Bounds on the charge gap of an acyclic C₁₂H₁₄ hydrocarbon in the Hubbard model

The molecule is C₁₂H₁₄, with the SMILES C=CC(=C)C(C=C)=C(C=C)C=C. Its 12 carbons, numbered in that order, have one π orbital each, and the 11 bonds are 1–2–3–4, 5–6–7, 8–9–10, 11–12, 3–5, 5–8 and 8–11. The Hamiltonian is H = −t Σ hᵢⱼ + U Σ nᵢ↑nᵢ↓, where hᵢⱼ = Σσ (c†ᵢσ cⱼσ + h.c.) hops along a bond. Here t = 1 and U = 3, so energies are in units of t.

E(N) is the lowest energy of this finite lattice model with N π electrons and any spin. We bound Δ = E(13) + E(11) − 2E(12), the model's ionization energy less its electron affinity.

Bounds are rounded outwards (lower ones down, upper ones up, after a tiny safety margin that can shift even round values). Differences and percentages come from the printed numbers.

The Hückel levels are ±2.2441, ±1.6767, ±1.2569, ±1, ±0.6926 and ±0.3053, so 12 free electrons close a shell below a gap of 0.6106. Atom by atom, the frontier orbitals are (0.15, 0.05, −0.13, −0.44, 0.35, −0.12, −0.39, 0.36, −0.12, −0.40, −0.12, −0.40) at −0.3053 and (0.15, −0.05, −0.13, 0.44, −0.35, −0.12, 0.39, 0.36, 0.12, −0.40, 0.12, −0.40) at 0.3053. The graph is bipartite, so particle–hole symmetry gives E(13) = E(11) + 3.

energy | N = 11 | N = 12 | N = 13 | second difference
free electrons | −14.0459 | −14.3512 | −14.0459 | 0.6106
least interaction energy | 0 | 0 | 3 | 3
best determinant found (upper bounds) | −7.242 | −6.457 | −4.242 | 1.430
Lanczos vector (upper bounds) | −8.649 | −7.758 | −5.649 | 1.218

The Lanczos vectors have spins 1/2, 0 and 1/2. To prove Δ > 0, lower bounds on E(11) and E(13) must add up to more than 2×(−7.758) = −15.516. For each N we minimize ⟨H⟩ over moments for which ⟨A†B⟩ is a positive semidefinite matrix and ⟨A†(Σnᵢ − N)⟩ = 0, averaging over the symmetry (9↔11, 10↔12), and verify the dual solution in interval arithmetic. For N = 11 and 13 every multiplet has a member with total Sᶻ = ½, so that is fixed too. Rung 0 draws A and B from 1, cᵢσ, nᵢ, nᵢ↑nᵢ↓, cᵢ↑cᵢ↓ and the spins Sᵢ, and each later rung adds a family, all together with adjoints, spin-rotated images and i ↔ j.

rung | added | most moments | seconds | E(11) ≥ | E(12) ≥ | E(13) ≥ | Δ ≥ | Δ ≤
0 | – | 648 | 1.5 | −14.046 | −14.352 | −11.046 | −9.576 | 14.406
1 | nᵢ↓cᵢ↑ on the 12 atoms | 932 | 2.4 | −9.507 | −8.495 | −6.507 | −0.498 | 2.692
2 | Sᶻᵢcⱼ↑ + S⁻ᵢcⱼ↓ on the 11 bonds | 1859 | 11 | −9.038 | −8.072 | −6.038 | 0.440 | 1.846
3 | Sᶻᵢcₖ↑ + S⁻ᵢcₖ↓ on the 13 pairs i, k two bonds apart | 3702 | 64 | −8.912 | −7.915 | −5.912 | 0.692 | 1.532

Rung 2 is the first to prove Δ > 0. By the last, 12 electrons are favoured over both 11 and 13 for every chemical potential between −7.758 + 8.912 = 1.154 and −5.912 + 7.758 = 1.846. From rung 3 on, the interaction provably widens the free gap of 0.6106. The last brackets on the three energies are 0.263, 0.157 and 0.263 wide, which makes that on Δ 0.840 wide, or 69% of the trial states' |Δ|.

Rung 2 gives these bounds when it is told less about the sector.

rung 2 with | E(11) ≥ | E(12) ≥ | E(13) ≥ | Δ ≥ | Δ ≤
no condition on Sᶻ | −9.092 | −8.072 | −6.092 | 0.332 | 1.846
only ⟨Σnᵢ⟩ = N | −9.092 | −8.072 | −6.092 | 0.332 | 1.846

These are some of the last rung's uncertified moments, with the symmetry-averaged trial states' in brackets.

moment | N = 11 | N = 12 | N = 13
⟨n₁⟩ | 0.946 (0.970) | 1.000 (1.000) | 1.054 (1.030)
⟨n₂⟩ | 0.954 (0.979) | 1.000 (1.000) | 1.046 (1.021)
⟨n₃⟩ | 0.903 (0.918) | 1.000 (1.000) | 1.097 (1.082)
⟨n₄⟩ | 0.905 (0.908) | 1.000 (1.000) | 1.095 (1.092)
⟨n₅⟩ | 0.868 (0.841) | 1.000 (1.000) | 1.132 (1.159)
⟨n₆⟩ | 0.931 (0.935) | 1.000 (1.000) | 1.069 (1.065)
⟨n₇⟩ | 0.924 (0.917) | 1.000 (1.000) | 1.076 (1.083)
Σ⟨nᵢ↑nᵢ↓⟩ | 1.085 (1.188) | 1.429 (1.473) | 2.085 (2.188)

For other values of U rung 2 gives:

U | E(11) | E(12) | E(13) | Δ ≥ | trial Δ | Δ ≤
1 | [−11.877, −11.794] | [−11.698, −11.629] | [−10.877, −10.794] | 0.504 | 0.670 | 0.808
2 | [−10.254, −10.016] | [−9.646, −9.449] | [−8.254, −8.016] | 0.390 | 0.866 | 1.260
4 | [−8.121, −7.611] | [−6.865, −6.472] | [−4.121, −3.611] | 0.702 | 1.722 | 2.508
8 | [−6.065, −5.351] | [−4.125, −3.706] | [1.935, 2.649] | 3.282 | 4.710 | 5.548
16 | [−4.620, −3.869] | [−2.201, −1.932] | [11.380, 12.131] | 10.624 | 12.126 | 12.664